Extended Bose–Hubbard model on the kagome bilayer at fixed chemical potential: moment bootstrap

Each site of the infinite kagome bilayer (one layer directly above the other) holds any number of bosons, n = b†b. A site has 4 in-plane bonds and 1 interlayer bond.
H = −Σ_in-plane (b_i†b_j + h.c.) − ½ Σ_interlayer (b_i†b_j + h.c.) + (2/3) Σ_in-plane n_i n_j + (1/3) Σ_interlayer n_i n_j + 3 Σ n_i(n_i − 1) − 4 Σ n_i.
Bound e, the lowest energy per site over all particle numbers.

Bounds and proved ranges are rounded outwards (lower ends down, upper ends up). Gaps come from the rounded bounds.

For a first lower bound, dropping (b_i − b_j)†(b_i − b_j) ≥ 0 and n_i n_j ≥ 0 from every bond leaves 3n(n − 1) − (17/2)n on each site. For n = 0, 1, 2, … this convex function starts 0, −17/2, −11, −15/2, 2, so e ≥ −11.

Trial states give the upper bounds −4.961 from a mean-field product with ⟨n⟩ = 1.12 and |⟨b⟩| = 0.99; −5.044 from a product of clusters of 3 sites.

The bootstrap works with the moments of a large periodic lattice's ground state, which stays a ground state when averaged over the space group, complex conjugation and the global phase. Let 1 be a neighbour of site 0 across an in-plane bond and 2 be a neighbour across an interlayer bond, and average over the choices. Then
e = −4⟨n⟩ + 3⟨b†²b²⟩ − 4⟨b₀†b₁⟩ − ½⟨b₀†b₂⟩ + (4/3)⟨n₀n₁⟩ + (1/6)⟨n₀n₂⟩.
Minimizing this under constraints that the ground state obeys gives a lower bound. For any operators O, the matrix ⟨O†O′⟩ is positive (positivity), and ⟨[H, O]⟩ = 0 (stationarity). As no O can lower the energy, the matrix G(O, O′) = ½⟨O†[H, O′] + O′†[H, O]⟩ is positive too (stability). For example,
G(b, b) = 4⟨n⟩ − 6⟨b†²b²⟩ + 4⟨b₀†b₁⟩ + ½⟨b₀†b₂⟩ − (8/3)⟨n₀n₁⟩ − (1/3)⟨n₀n₂⟩
G(b†, b†) = −4 + 11⟨n⟩ + 6⟨b†²b²⟩ − 4⟨b₀†b₁⟩ − ½⟨b₀†b₂⟩ + (8/3)⟨n₀n₁⟩ + (1/3)⟨n₀n₂⟩
G(n, n) = 4⟨b₀†b₁⟩ + ½⟨b₀†b₂⟩
G(b², b²) = 2⟨b†²b²⟩ − 12⟨b†³b³⟩ + 8⟨b₀†²b₀b₁⟩ + ⟨b₀†²b₀b₂⟩ − (16/3)⟨b₀†²b₁†b₀²b₁⟩ − (2/3)⟨b₀†²b₂†b₀²b₂⟩
G(b†b², b†b²) = −2⟨b†²b²⟩ − 14⟨b†³b³⟩ − 6⟨b†⁴b⁴⟩ + 8⟨b₀†²b₀b₁⟩ + ⟨b₀†²b₀b₂⟩ − (8/3)⟨b₀†²b₁†b₀²b₁⟩ − (1/3)⟨b₀†²b₂†b₀²b₂⟩ + 4⟨b₀†³b₀²b₁⟩ + ½⟨b₀†³b₀²b₂⟩ − (8/3)⟨b₀†³b₁†b₀³b₁⟩ − (1/3)⟨b₀†³b₂†b₀³b₂⟩
G(b†², b†²) = −4 + 76⟨n⟩ + 70⟨b†²b²⟩ + 12⟨b†³b³⟩ − 16⟨b₀†b₁⟩ − 2⟨b₀†b₂⟩ + (64/3)⟨n₀n₁⟩ + (8/3)⟨n₀n₂⟩ − 8⟨b₀†²b₀b₁⟩ − ⟨b₀†²b₀b₂⟩ + (16/3)⟨b₀†²b₁†b₀²b₁⟩ + (2/3)⟨b₀†²b₂†b₀²b₂⟩
G(b, b†b²) = −2⟨b†²b²⟩ − 6⟨b†³b³⟩ + 4⟨b₀†²b₀b₁⟩ + ½⟨b₀†²b₀b₂⟩ − (8/3)⟨b₀†²b₁†b₀²b₁⟩ − (1/3)⟨b₀†²b₂†b₀²b₂⟩

The first rung is positivity for the operators 1, b₀², b₀³, and b, b† and n on site 0 and its 5 neighbours. Later rungs add stationarity and stability, which grow with the moments in use, and these groups of operators with their adjoints (not counting any that the first rung has):
hops (10 operators): b_i†b_j, n_j on bonds at site 0
far (24 operators): b within two steps
cubics (52 operators): b_i, n_i b_i, n_i b_j, b_i†b_j² on the hops' bonds
pairs (21 operators): b_i², b_i b_j there
quartics (31 operators): b_i†²b_i², b_i†²b_i b_j, n_i n_j there
integers: ⟨O†(n₀ − m)(n₀ − m − 1)O′⟩ is positive, for m = 0…3 and O of degree 2 or less
Each dual certificate is checked in interval arithmetic. Its residual is controlled by a priori bounds ⟨b†ᵏbᵏ⟩ ≤ 2.5, 3.5, 4.0, 4.9, … for k = 1, 2, …, which follow from G(bᵏ, bᵏ) ≥ 0.

Each row keeps the earlier constraints. Where there was a choice, the first column shows the gap that each candidate would leave, and the best was taken. Gaps to −5.044 are relative to the size of the best trial state's hopping energy, which is 4.46.
gap if added | added | moments | largest matrix | e ≥ | gap | seconds (other candidates excluded)
– | first rung | 13 | 7 | −7.348 | 52% | 0.03
– | stationarity and stability | 42 | 7 | −7.348 | 52% | 0.02
hops 13%, far 52%, cubics 18%, pairs 52%, quartics 44%, integers 44% | hops | 174 | 17 | −5.628 | 13% | 0.06
far 13%, cubics 9.4%, pairs 10%, quartics 8.8%, integers 13% | quartics | 392 | 48 | −5.436 | 8.8% | 0.4
far 8.8%, cubics 8.2%, pairs 8.7%, integers 8.7% | cubics | 1188 | 48 | −5.410 | 8.2% | 3
far 6.3%, pairs 8.2%, integers 8.2% | far | 1847 | 48 | −5.327 | 6.3% | 9
pairs 6.3%, integers 6.3% | integers | 1847 | 48 | −5.325 | 6.3% | 11
– | pairs | 1849 | 48 | −5.323 | 6.3% | 14
The last rung has 95 stationarity equations. Its gap is 10% without stability, 8.6% without cubics, 8.5% without hops, 8.1% without far, 7.3% without quartics and still 6.3% without any one of integers, pairs or stationarity.

Some optimal moments of the first and last rungs follow. They are uncertified, and quantities at an optimum use their unrounded values. Extremizing a moment on the last rung, with the energy held below the best trial state's, proves a range for it. A dash marks a first-rung moment that isn't in e, or a range that wasn't calculated.
moment | first rung | last rung | proved range
⟨n⟩ | 1.28 | 1.14 | 1.02 to 1.23
⟨b†²b²⟩ | 0.35 | 0.69 | 0.48 to 0.84
⟨b₀†b₁⟩ | 1.28 | 1.03 | 0.85 to 1.10
⟨b₀†b₂⟩ | 1.278 | 1.003 | –
⟨n₀n₁⟩ | 1.633 | 1.192 | –
⟨b†³b³⟩ | – | 0.210 | –
At the last optimum, G(b, b†b²)² ≤ G(b, b) G(b†b², b†b²) reads 0.783² ≤ 1.46 × 2.14. The density is strictly between 1 and 2, which excludes a Mott insulator of integer filling. In all, −5.323 ≤ e ≤ −5.044. Fitted to the last rung's moments, the operator A ≈ b₀ + 0.39n₀b₀ − 0.32 Σ_in-plane b_j − 0.36 Σ_interlayer b_j + 0.048n₀ Σ_in-plane b_j + 0.066n₀ Σ_interlayer b_j + 0.047 Σ_in-plane n_j b_j − 0.11 Σ_interlayer n_j b_j has ⟨A†A⟩ = 0.00027 before rounding, against 1.1 for its first term alone, so its square is a nearly tight constraint.

With stationarity, stability, hops, quartics and cubics added, at other chemical potentials:
coefficient of Σ n | e ≥ | trial state's e | ⟨n⟩
−1 | −2.50 | −2.20 | 0.62 to 0.90
−5/2 | −3.83 | −3.49 | 0.80 to 1.07
−11/2 | −7.26 | −6.86 | 1.16 to 1.42
−7 | −9.37 | −8.93 | 1.33 to 1.59